Ground-state energy of soft matter in 4 dimensions with the dome-shaped repulsion max(0, 1 − (r/1.4)²)³

Identical classical particles lie in 4 dimensions at mean density 1, with the pair energy v(r) = max(0, 1 − (r/1.4)²)³. They may coincide. Bound e₀, the infimum of the energy per particle e over all periodic configurations, with any cell and any number of particles in it.

Bounds are rounded outwards (lower ones down, upper ones up) after allowing for numerical error, which can move even a round value. Unless stated otherwise, gaps come from the printed bounds, and shares of the gap are rounded so that they add up.

Poisson summation gives, for any smooth and rapidly falling radial h,
e = [ĥ(0) − h(0)]/2 + ½ Σ n (v − h)(r) + ½ Σ m ĥ(k),
where n is the mean number of partners at distance r, m ≥ 0 is the Bragg intensity at |k| > 0 (1 for each reciprocal vector of a lattice), and transforms use exp(−2πik·x). The first term is Cohn and Kumar's bound if h ≤ v and ĥ ≥ 0. Numerically v̂(0) = 1.896, and v̂ dips to −0.017 at k = 1.13, so h = v isn't allowed. The D₄ crystal has its first Bragg shell at 1.189, and putting that at the dip would take (1.189/1.13)⁴ = 1.2 particles per site.

The best trial crystal from a wider scan, and four of its rivals, with each pair on a site costing v(0) = 1. Both v and e use the unrounded r, and e covers all shells, with the tail bounded.
crystal | per site | first three r (n) on other sites | v(r) | e, at most
D₄ | 1 | 1.189 (24), 1.682 (24), 2.06 (96) | 0.0216, 0, 0 | 0.2592
A₄* | 1 | 1.094 (10), 1.34 (20), 1.729 (20) | 0.0592, 0.000603, 0 | 0.3019
A₄ | 1 | 1.156 (20), 1.636 (30), 2.003 (60) | 0.0320, 0, 0 | 0.321
D₄ | 2 | 1.414 (48), 2 (48), 2.449 (192) | 0, 0, 0 | 0.501
A₄ | 2 | 1.375 (40), 1.945 (60), 2.382 (120) | 4.27×10⁻⁵, 0, 0 | 0.501

A certificate of degree 3. With x = πr² and y = πk², the transform takes x, x², x³ times e⁻ˣ to 2 − y, 6 − 6y + y², 24 − 36y + 12y² − y³ times e⁻ʸ. So
h = (0.997 + 0.0641x + 0.222x² − 0.0475x³) e⁻ˣ has
ĥ = (1.3172 + 0.3139y − 0.348y² + 0.0475y³) e⁻ʸ.
Interval arithmetic proves h ≤ v and ĥ ≥ 0. It's nearly tight at r = 0 (v = 1.000, h = 0.9970), r = 1.28 (v = 0.004418, h = 0.004252) and k = 1.18 (ĥ = 9.1×10⁻⁵). With ĥ(0) = 1.3172 it gives e₀ ≥ 0.160.

Higher degrees, verified in the same way, with the best of five widths. Gaps are relative to the upper bound. The shells (uncertified) are the first with a weight over 0.001 in the relaxed optimum, the cheapest n, m ≥ 0 that obey Poisson's formula to that degree. No configuration need have them.
degree | x/πr² | r (n) | k (m) | lower bound | gap | seconds (for that width)
3 | 1 | 0 (0.18), 1.285 (36.9) | 1.18 (31) | 0.1645 | 37% | 0.04
7 | 1 | 0 (0.2), 1.262 (32.3), 2.042 (132) | 1.155 (27), 1.861 (104) | 0.2030 | 22% | 0.06
15 | 1 | 0 (0.19), 1.258 (31.6), 1.98 (92.9) | 1.152 (26.5), 1.813 (77.7) | 0.2085 | 20% | 0.09
27 | 1 | 0 (0.19), 1.258 (31.5), 1.975 (90.4) | 1.152 (26.4), 1.809 (75.8) | 0.2088 | 19% | 0.2
41 | 1.5 | 0 (0.19), 1.258 (31.5), 1.975 (90.2) | 1.152 (26.4), 1.809 (75.7) | 0.2088 | 19% | 0.3
So 0.2088 ≤ e₀ ≤ 0.2592.

The gap, from unrounded values, shell by shell in the best trial state:
shell | n or m | share of gap
r = 1.189 | 24 | 43.1%
r = 1.682 | 24 | 41.0%
r = 2.06 | 96 | 1.8%
k = 1.189 | 24 | 7.0%
k = 1.682 | 24 | 4.9%
k = 2.06 | 96 | 1.6%
Farther shells supply 0.6%.

The last h also proves e₀ ≥ 0.7088ρ − 0.5 at every density ρ.